Ground state of 5 logarithmic charges on the real line beside 1 fixed charge

5 classical unit charges move on the real line, with the pair energy −ln|x − x′|. Each also has the energy U(x) = x²/2 − (1/2)x − (1/2) ln|x|, from a displaced harmonic trap and a charge 1/2 fixed at 0. Find the lowest energy E₀, and how many charges lie on each side of 0.

Bounds, including the cost of any other n, are rounded outwards (lower ones down, upper ones up). Gaps come from the printed bounds.

With the order fixed, and the number n of charges left of 0, every term is convex, so the energy lies above its tangent plane and a stationary point is that sector's minimum. Following Stieltjes, let y = Π(x − x_i). The force on x_i from the other mobile charges is y″/(2y′), and must equal U′ = x − 1/2 − (1/2)/x. So xy″ + (−2x² + x + 1)y′ vanishes at all 5 zeros of y, and is a multiple of y. The leading power fixes the factor as −10x + λ, with λ still free.

Moving −10xy to the left leaves a tridiagonal eigenvalue problem for λ:
1 ↦ 10x
x ↦ 8x² + x + 1
x² ↦ 6x³ + 2x² + 4x
x³ ↦ 4x⁴ + 3x³ + 9x²
x⁴ ↦ 2x⁵ + 4x⁴ + 16x³
x⁵ ↦ 5x⁵ + 25x⁴
The leading minors of λ minus this matrix, by the three-term recursion, are
λ
λ² − λ − 10
λ³ − 3λ² − 40λ + 20
λ⁴ − 6λ³ − 85λ² + 194λ + 480
λ⁵ − 10λ⁴ − 125λ³ + 726λ² + 2264λ − 3200
λ⁶ − 15λ⁵ − 125λ⁴ + 1651λ³ + 2884λ² − 24220λ − 8000

The last has 6 real roots. Each gives a y with a different n, as isolating its zeros in interval arithmetic shows, so every sector is covered. Σx and E use the unrounded zeros.
λ | Σx | zeros | n | E, at least
−9.682 | 7.341 | 0.151, 0.659, 1.339, 2.127, 3.066 | 0 | 2.1187
−4.378 | 4.689 | −1.396, 0.308, 1.035, 1.879, 2.863 | 1 | −0.9049
−0.32 | 2.66 | −1.708, −0.686, 0.722, 1.647, 2.684 | 2 | −1.712648
3.887 | 0.556 | −1.951, −1.012, −0.282, 1.336, 2.466 | 3 | −0.7182
9.438 | −2.219 | −2.208, −1.324, −0.63, −0.14, 2.084 | 4 | 2.4831
16.056 | −5.528 | −2.46, −1.615, −0.946, −0.422, −0.086 | 5 | 8.4964
Each sector attains its E, so −1.712648 ≤ E₀ ≤ −1.712647, with n = 2. Any other n costs at least 0.80 more. For n = 2, y ≈ x⁵ − 2.660x⁴ − 3.377x³ + 8.963x² + 1.199x − 3.743.

Cluster bounds, for comparison. Averaging over all subsets of m charges, E is 20/(m(m − 1)) times the mean energy of a subset in the weaker field tU, with t = (m − 1)/4. The same equation gives a subset's minimum. The last column is the gap per pair, relative to the unit coupling.
m | t | best positions | minimum | factor | lower bound | gap
2 | 1/4 | −1.18, 2.005 | −0.69267 | 10 | −6.927 | 52%
3 | 1/2 | −1.333, 0.818, 2.454 | −1.20354 | 10/3 | −4.012 | 23%
4 | 3/4 | −1.709, −0.533, 1.164, 2.478 | −1.42836 | 5/3 | −2.381 | 6.7%